Ground-state bootstrap of an anharmonic well in a magnetic field

A spinless particle of unit mass and charge moves in ℝ², with ħ = 1, in a uniform field B = 0.5 across the plane. H = ½(p − A)² + V, with A = ½B(−y, x) and
  V = 0.1x⁴ + 0.5y⁴ + 0.25x.
Bound the ground energy E₀ on both sides.

Bounds, including those on V and trial energies, are rounded outwards (lower ones down, upper ones up). Widths, growth factors and percentages come from the printed numbers, and keep two significant digits.

Expanded,
  H = 0.5p_x² + 0.5p_y² − 0.25xp_y + 0.25yp_x + 0.1x⁴ + 0.5y⁴ + 0.03125x² + 0.03125y² + 0.25x.
Means are averaged over the symmetry y → −y with complex conjugation. The equations of motion are
  i[H, x] = p_x + 0.25y
  i[H, y] = p_y − 0.25x
  i[H, p_x] = 0.25p_y − 0.4x³ − 0.0625x − 0.25
  i[H, p_y] = −0.25p_x − 2y³ − 0.0625y
and stationarity gives
  O = y: ⟨p_y⟩ − 0.25⟨x⟩ = 0
  O = p_x: (20⟨p_y⟩ − 32⟨x³⟩ − 5⟨x⟩ − 20)/80 = 0
  O = xy: ⟨xp_y⟩ + ⟨yp_x⟩ − 0.25⟨x²⟩ + 0.25⟨y²⟩ = 0
  O = xp_x: (80⟨p_x²⟩ + 20⟨xp_y⟩ + 20⟨yp_x⟩ − 32⟨x⁴⟩ − 5⟨x²⟩ − 20⟨x⟩)/80 = 0
  O = yp_y: (16⟨p_y²⟩ − 4⟨xp_y⟩ − 4⟨yp_x⟩ − 32⟨y⁴⟩ − ⟨y²⟩)/16 = 0
No operator lowers the ground energy, so ⟨O†[H, O]⟩ ≥ 0:
  O = x − iy: −⟨xp_y⟩ + ⟨yp_x⟩ + 0.25⟨x²⟩ + 0.25⟨y²⟩ + 1 ≥ 0
  O = p_x + ip_y: (−20⟨p_x²⟩ − 20⟨p_y²⟩ + 32⟨x³p_y⟩ − 160⟨y³p_x⟩ + 5⟨xp_y⟩ − 5⟨yp_x⟩ + 20⟨p_y⟩ + 48⟨x²⟩ + 240⟨y²⟩ + 5)/80 ≥ 0
  O = p_x − ip_y: (20⟨p_x²⟩ + 20⟨p_y²⟩ − 32⟨x³p_y⟩ + 160⟨y³p_x⟩ − 5⟨xp_y⟩ + 5⟨yp_x⟩ − 20⟨p_y⟩ + 48⟨x²⟩ + 240⟨y²⟩ + 5)/80 ≥ 0
  O = p_x − ix: (−160⟨p_x²⟩ + 40⟨xp_y⟩ − 40⟨yp_x⟩ − 64⟨x⁴⟩ + 86⟨x²⟩ − 40⟨x⟩ + 85)/160 ≥ 0
  O = p_y − iy: (−32⟨p_y²⟩ + 8⟨xp_y⟩ − 8⟨yp_x⟩ − 64⟨y⁴⟩ + 94⟨y²⟩ + 17)/32 ≥ 0

The lowest Landau level and V ≥ −0.161, which a sum of squares proves, give E₀ ≥ 0.089. With mixed moments, H equals 0.58 + v†Gv, where the positive pivots of G's Gaussian elimination show that it is a sum of squares:
  v = (p_y, ip_x, y², x², iy, x, 1), G = [0.5, −0.148, 0, 0, −0.507, −0.125, 0; −0.148, 0.5, 0, −0.0806, 0.125, 0.292, 0.135; 0, 0, 0.5, 0, 0, 0, −0.243; 0, −0.0806, 0, 0.1, 0.0044, 0, −0.0838; −0.507, 0.125, 0, 0.0044, 0.51725, 0.113, −0.007; −0.125, 0.292, 0, 0, 0.113, 0.19885, 0.0444; 0, 0.135, −0.243, −0.0838, −0.007, 0.0444, 0.219], pivots ≈ 0.50, 0.46, 0.50, 0.086, 0.0018, 0.0013, 0.019
So E₀ ≥ 0.58.

By themselves, squares O†O with O above weight 2 add nothing, since their leading terms can't cancel. They count in the rows that impose both ⟨O†O⟩ ≥ 0 and ⟨O†[H, O]⟩ ≥ 0. The weights are 1 for x and y and 2 for each momentum. The table has the least and greatest ⟨H⟩ that the constraints allow, for all O up to a weight, from exactly checked semidefinite duals. The width between them is relative to E₀ − min V ≈ 0.981.

constraints | free moments | lower | upper | width | seconds
squares only | 16 | 0.600 | none | — | 0.02
both, weight 2 | 13 | 0.600 | 1.219 | 0.63 | 0.04
both, weight 3 | 27 | 0.8174 | 0.846 | 0.029 | 0.09
both, weight 4 | 43 | 0.820435 | 0.82092 | 4.9×10⁻⁴ | 0.4
both, weight 5 | 70 | 0.820450370 | 0.82045109 | 7.3×10⁻⁷ | 2

A trial state with 46 oscillator states a mode gives E₀ ≤ 0.820450414. With constraints left out at weight 4, each bound's distance from the opposite end of the best interval, [0.820450370, 0.820450414], grows by the factor in brackets:

restriction | lower | upper
momenta appear in no product | 0.8124 (×520) | 1.219 (×850)
no product of two momenta | 0.82033 (×7.8) | 0.82105 (×1.3)
no O above weight 2 mixes variables | 0.82022 (×15) | 0.8215 (×2.2)
⟨O†[H, O]⟩ ≥ 0 only to weight 3, stationarity kept | 0.8183 (×140) | 0.846 (×54)
⟨O†O⟩ only to weight 3 | 0.8183 (×140) | 0.8291 (×18)

With ⟨H⟩ at most the trial state's energy, the constraints bound other means, beside uncertified values.

mean of | certified at weight 4 | an optimum with squares only
L = xp_y − yp_x | [0.04934, 0.04949] | 0.033
x² + y² | [1.06898, 1.06949] | 1.32
x | [−0.37637, −0.37594] | −0.26
x² − y² | [0.35740, 0.35796] | 0.35
(x² + y²)² | [2.1624, 2.1636] | 1.96

The trial states (x + iy)ᵐ exp(−(x² + y²)/4v) have energies
  m = 0: 0.25/v + 0.0625v + 1.8v² ≤ 0.938 at v = 0.41
  m = 1: 0.5/v − 0.25 + 0.125v + 5.4v² ≤ 1.884 at v = 0.36
At B = 0, weight 4 and a trial state put the ground energy in [0.792948, 0.792963], so the diamagnetic shift is in [0.0274873, 0.0275025]. Keeping the zero-field state adds B²⟨x² + y²⟩/8 ≈ 0.03385, which is 23% above the shift's upper bound. In other fields, at weight 4:

B | E₀ | ⟨xp_y − yp_x⟩
0.25 | [0.79986, 0.80040] | [0.0243, 0.0248]
0.75 | [0.85409, 0.85453] | [0.0749, 0.0755]
1 | [0.89999, 0.90037] | [0.1019, 0.1025]